Certified correlations of the spin-1 Heisenberg bond-alternating chain with single-ion anisotropy

Each cell n ∈ ℤ has spins aₙ and bₙ of length 1 (ħ = 1), and

H = Σₙ [aₙ·bₙ + 2 bₙ·aₙ₊₁ − (aᶻₙ)² − (bᶻₙ)²].

Bound the mean of O = (aᶻₙ)², averaged over n, in every ground state, and then other correlations.

Bounds, including those on probabilities, are rounded outwards (lower ones down, upper ones up). Widths and probabilities come from the printed bounds.

The spectrum of O runs from 0 to 1. A matrix-product state of bond dimension χ = 48 has energy at most U = −5.8961 per cell. A ground state of H is a trial state for H + tΣₙO, so if that operator's energy is at least L(t), then t⟨O⟩ ≥ L(t) − U.

For t = 2, that operator is the sum of the translates of

K = 0.35 a₁·b₁ + 0.65 a₂·b₂ + 1.4 b₁·a₂ + 0.6 b₂·a₃ − 0.05 (aᶻ₁)² + 0.8 (aᶻ₂)² + 0.25 (aᶻ₃)² − 0.65 (bᶻ₁)² − 0.35 (bᶻ₂)².

The lowest sectors of K begin at −4.504 for total Sᶻ = 0, −4.5082 for ±1 and −3.817 for ±2. So ⟨O⟩ ≥ (−4.509 + 5.8961)/2 ≥ 0.693.

For t = −2, take

K = 0.27 a₁·b₁ + 0.73 a₂·b₂ + 1.48 b₁·a₂ + 0.52 b₂·a₃ + 0.15 (aᶻ₁)² − 2.99 (aᶻ₂)² − 0.16 (aᶻ₃)² − 0.38 (bᶻ₁)² − 0.62 (bᶻ₂)².

The lowest sectors of K begin at −7.709 for total Sᶻ = 0, −7.714 for ±1 and −6.740 for ±2. So ⟨O⟩ ≤ (−7.714 + 5.8961)/(−2) ≤ 0.909.

Averaged over translations, any state's density matrix on the consecutive sites a₁, b₁, a₂, b₂, a₃, b₃ (written a₁…b₃) has equal marginals on its first and last four spins. Minimizing the energy over all such matrices, at round values of t picked with hindsight from the optimization below, gives:

t | L(t) | ⟨O⟩
−5 | −10.492 | ≤ 0.920
−2 | −7.699 | ≤ 0.902
−1 | −6.813 | ≤ 0.917
0.5 | −5.570 | ≥ 0.652
1 | −5.190 | ≥ 0.706
2 | −4.498 | ≥ 0.699

With t optimized for each side, and shown rounded, the interval closes as follows. Each row rests on separate certificates, which are not printed. Widths are fractions of the operator's spectral range.

best cluster tried of each length, by L(0) | L(0) | best t (lower, upper) | ⟨O⟩ | width | time
a₁b₁a₂ | −6.148 | 1.73, −6.9 | 0.603 to 0.960 | 36% | 0.1 s
a₁…b₂ | −6.117 | 2.303, −4.23 | 0.620 to 0.931 | 31% | 0.2 s
a₁…a₃ | −5.973 | 1.317, −2.076 | 0.711 to 0.904 | 19% | 0.6 s
a₁…b₃ | −5.970 | 1.309, −1.98 | 0.711 to 0.902 | 19% | 4 s

Without any U, a₁…b₃ allows 0 to 1; with U = −4.99999 (χ = 1), 0.395 to 1; with U = −5.788 (χ = 2), 0.645 to 0.940.

The same method bounds other means. The last two columns, from the density matrix that gives L(0) and from the trial state, are uncertified.

operator | spectral range | proved on a₁…b₃ | width | at L(0) | trial state
aₙ·bₙ | 3 | −1.297 to −0.651 | 22% | −1.011 | −0.980
bₙ·aₙ₊₁ | 3 | −1.838 to −1.458 | 13% | −1.663 | −1.616
(aᶻₙ)² | 1 | 0.711 to 0.902 | 19% | 0.816 | 0.842
aᶻₙbᶻₙ | 2 | −0.784 to −0.307 | 24% | −0.570 | −0.622
aˣₙbˣₙ + aʸₙbʸₙ | 2.828 | −0.711 to −0.172 | 19% | −0.441 | −0.358
bᶻₙaᶻₙ₊₁ | 2 | −0.882 to −0.627 | 13% | −0.771 | −0.808
bˣₙaˣₙ₊₁ + bʸₙaʸₙ₊₁ | 2.828 | −1.127 to −0.622 | 18% | −0.892 | −0.808
aᶻₙaᶻₙ₊₁ | 2 | 0.253 to 0.756 | 25% | 0.524 | 0.587
aˣₙaˣₙ₊₁ + aʸₙaʸₙ₊₁ | 2.828 | 0.074 to 0.484 | 14% | 0.259 | 0.175

These averages over n have consequences. The spins bₙ and aₙ₊₁ are entangled for at least some n, as −1.458 < −1, the limit for separable states. The spin aₙ has z component 0 with mean probability 9.8 to 28.9%.